Electrons at fillings 1/9, 2/7 and 4/9 of bilayer graphene's N = 2 Landau level, with softened Coulomb repulsion

Spin-polarized electrons on the infinite plane are confined to bilayer graphene's N = 2 Landau level, with ν particles per flux quantum. Lengths are in magnetic lengths ℓ, and energies in e²/ℓ. The Coulomb law is softened over a length 0.8. The pair potential is v(r) = 1/√(r² + 0.64), with transform v̂(k) = 2π exp(−0.8k)/k. The level's form factor is F = 1 − (1/2)x + (1/16)x², with x = k². We bound ε, the least interaction energy per particle less the uniform mean field, in this projected model.

Bounds are rounded outwards: lower ones and their terms down, and upper ones (the trial states' energies) up. Gaps and percentages come from the printed numbers.

The guiding centres Rⱼ have a structure factor s = ⟨|Σⱼ exp(ik·Rⱼ)|²⟩/N ≥ 0, averaged over angles and without the mean density's peak. Write x = k² and [f] = ∫s f exp(−x/2) dx. A particle has on average aₘ = 2ν − 2(−1)ᵐ + [Lₘ] ≥ 0 partners of relative angular momentum m, with Laguerre's Lₘ(x). The statistics make aₘ = 0 for even m. With U = (1 − (1/2)x + (1/16)x²)² v̂/(4π), ε = ε₀ + [U]/2, where ε₀ = −½∫U exp(−x/2) dx = −0.25478, rounded down. Since s ≥ 0, any W ≤ U has [W] ≤ [U]. A certificate is a W whose moment the constraints bound from below. Interval arithmetic proves each inequality for all x > 0.

Those are the pair constraints. For three-fermion operators O, ⟨O†O + OO†⟩ ≥ 0 gives matrix conditions on the same unknowns. T2 is for a pair with odd m and a hole with angular momentum j about it, up to some m + j. Its diagonal is aₘ/4 + [ψ] ≥ 1, where ψ = 2(i!/(i + l)!) xˡ Lᵢ⁽ˡ⁾(x)² exp(−x/2), i = min(m, j) and l = |m − j|. T1 is for three particles, up to some total angular momentum, and starts with 3a₁ + a₃ ≥ 16 − 16/(3ν).

ν = 1/9.
W = 0.1531L₀ + 0.1034L₁ + 0.0659L₂ + 0.04L₃ + 0.0237L₄ + 0.0131L₅ + 0.0059L₆ + 0.0023L₇ = 0.4074 − 0.567x + 0.5959x²/2 − 0.4643x³/6 + 0.2582x⁴/24 − 0.0968x⁵/120 + 0.022x⁶/720 − 0.0023x⁷/5040 ≤ U

x | 0.5 | 1 | 2 | 3.9 | 7 | 9.5 | 15
U | 0.2354 | 0.0711 | 0.0071 | 2×10⁻⁸ | 0.0072 | 0.0493 | 0.3332
W | 0.1894 | 0.0709 | −0.0056 | −0.0001 | −0.0124 | 0.0476 | −0.0741

So [W] = 0.1796 − 0.8148ν + 0.1034a₁ + 0.04a₃ + 0.0131a₅ + 0.0023a₇, and ε ≥ −0.25478 + 0.04453 = −0.21025.

ν = 2/7.
W = 0.0321L₀ + 0.0172L₁ + 0.0079L₂ + 0.0018L₃ + 0.0008L₄ + 0.0002L₅ = 0.06 − 0.0426x + 0.0201x²/2 − 0.007x³/6 + 0.0018x⁴/24 − 0.0002x⁵/120 ≤ U

x | 0.5 | 1 | 2.2 | 4 | 7.8 | 10 | 15 | 20.1
U | 0.2354 | 0.0711 | 0.0042 | 0 | 0.0156 | 0.0638 | 0.3332 | 0.8105
W | 0.0411 | 0.0264 | 0.0042 | −0.0068 | 0.0150 | 0.0557 | 0.2760 | 0.5638

So [W] = 0.0432 − 0.12ν + 0.0172a₁ + 0.0018a₃ + 0.0002a₅, and ε ≥ −0.25478 + 0.00445 = −0.25033.

ν = 4/9.
W = 0.00741L₀ + 0.00337L₁ + 0.00189L₂ + 0.00035L₄ + 0.00008L₅ = 0.0131 − 0.00895x + 0.00479x²/2 − 0.0022x³/6 + 0.00075x⁴/24 − 0.00008x⁵/120 ≤ U

x | 0.5 | 1 | 2 | 3 | 4 | 5.8 | 10 | 15
U | 0.2354 | 0.0711 | 0.0071 | 0.0003 | 0 | 0.0012 | 0.0638 | 0.3332
W | 0.0092 | 0.0062 | 0.0023 | 0.0003 | −0.0005 | 0.0012 | 0.0423 | 0.2560

So [W] = 0.0124 − 0.0262ν + 0.00337a₁ + 0.00008a₅, and ε ≥ −0.25478 + 0.00037 = −0.25441.

Upper bounds come from Hartree–Fock states. Uniform occupation gives νε₀, and each density wave adds its direct energy less its exchange.

State | ν = 1/9 | ν = 2/7 | ν = 4/9
uniform occupation | −0.0283 | −0.0727 | −0.1132
stripes | −0.1647 (period 6.8) | −0.2090 (period 5.1) | −0.2237 (period 4.8)
triangular Wigner crystal | −0.1974 | −0.2294 | −0.2315
triangular crystal of 2-particle bubbles | −0.1162 | −0.2112 | −0.2301
triangular crystal of 3-particle bubbles | – | −0.1787 | −0.2212
triangular crystal of 4-particle bubbles | – | −0.1419 | −0.2075

Optimized lower bounds follow, first from the pair constraints up to a given m, and last with one group of them left out.

Constraints | ν = 1/9 | ν = 2/7 | ν = 4/9 | Time
s ≥ 0 alone | −0.2548 | −0.2548 | −0.2548 | –
m ≤ 1 | −0.2516 | −0.2544 | −0.2548 | 0.03 s
m ≤ 3 | −0.2335 | −0.2504 | −0.2546 | 0.06 s
m ≤ 5 | −0.2186 | −0.2502 | −0.2544 | 0.04 s
m ≤ 7 | −0.2102 | −0.2499 | −0.2544 | 0.04 s
m ≤ 11 | −0.2045 | −0.2497 | −0.2544 | 0.06 s
m ≤ 15 | −0.2038 | −0.2495 | −0.2544 | 0.09 s
m ≤ 19 | −0.2038 | −0.2495 | −0.2544 | 0.1 s
pairs and T1 to 15 | −0.2038 | −0.2495 | −0.2530 | 0.2 s
pairs and T2 to 4 | −0.2038 | −0.2495 | −0.2544 | 0.1 s
pairs and T2 to 10 | −0.2038 | −0.2476 | −0.2511 | 0.3 s
pairs and T1 to 15 and T2 to 16 | −0.2037 | −0.2452 | −0.2497 | 0.9 s
m ≤ 19 without the statistics' zeros | −0.2038 | −0.2499 | −0.2544 | –
m ≤ 19 without aₘ ≥ 0 | −0.2547 | −0.2547 | −0.2547 | –

With gaps relative to the best trial state's gain over uniform occupation:
At ν = 1/9, −0.2037 ≤ ε ≤ −0.1974 (3.7%); T1 and T2 close 1.6% of the gap that pairs leave.
At ν = 2/7, −0.2452 ≤ ε ≤ −0.2294 (10%); T1 and T2 close 21% of the gap that pairs leave.
At ν = 4/9, −0.2497 ≤ ε ≤ −0.2315 (15%); T1 and T2 close 21% of the gap that pairs leave.

The first amplitudes at the relaxations' optima are uncertified, and 0 means under 0.0005.

m | 1 | 3 | 5 | 7
pseudopotential Vₘ | 0.382 | 0.281 | 0.225 | 0.190
ν = 1/9: aₘ with pair constraints | 0 | 0 | 0 | 0
with T1 and T2 | 0 | 0 | 0 | 0
in the best trial state | 0 | 0.0007 | 0.01 | 0.06
ν = 2/7: aₘ with pair constraints | 0 | 0 | 2.73 | 3.58
with T1 and T2 | 0 | 0.81 | 1.84 | 0.72
in the best trial state | 0.13 | 0.90 | 1.81 | 1.74
ν = 4/9: aₘ with pair constraints | 0 | 3.82 | 1.18 | 2.49
with T1 and T2 | 0.44 | 2.71 | 2.05 | 1.21
in the best trial state | 0.83 | 2.31 | 2.05 | 1.29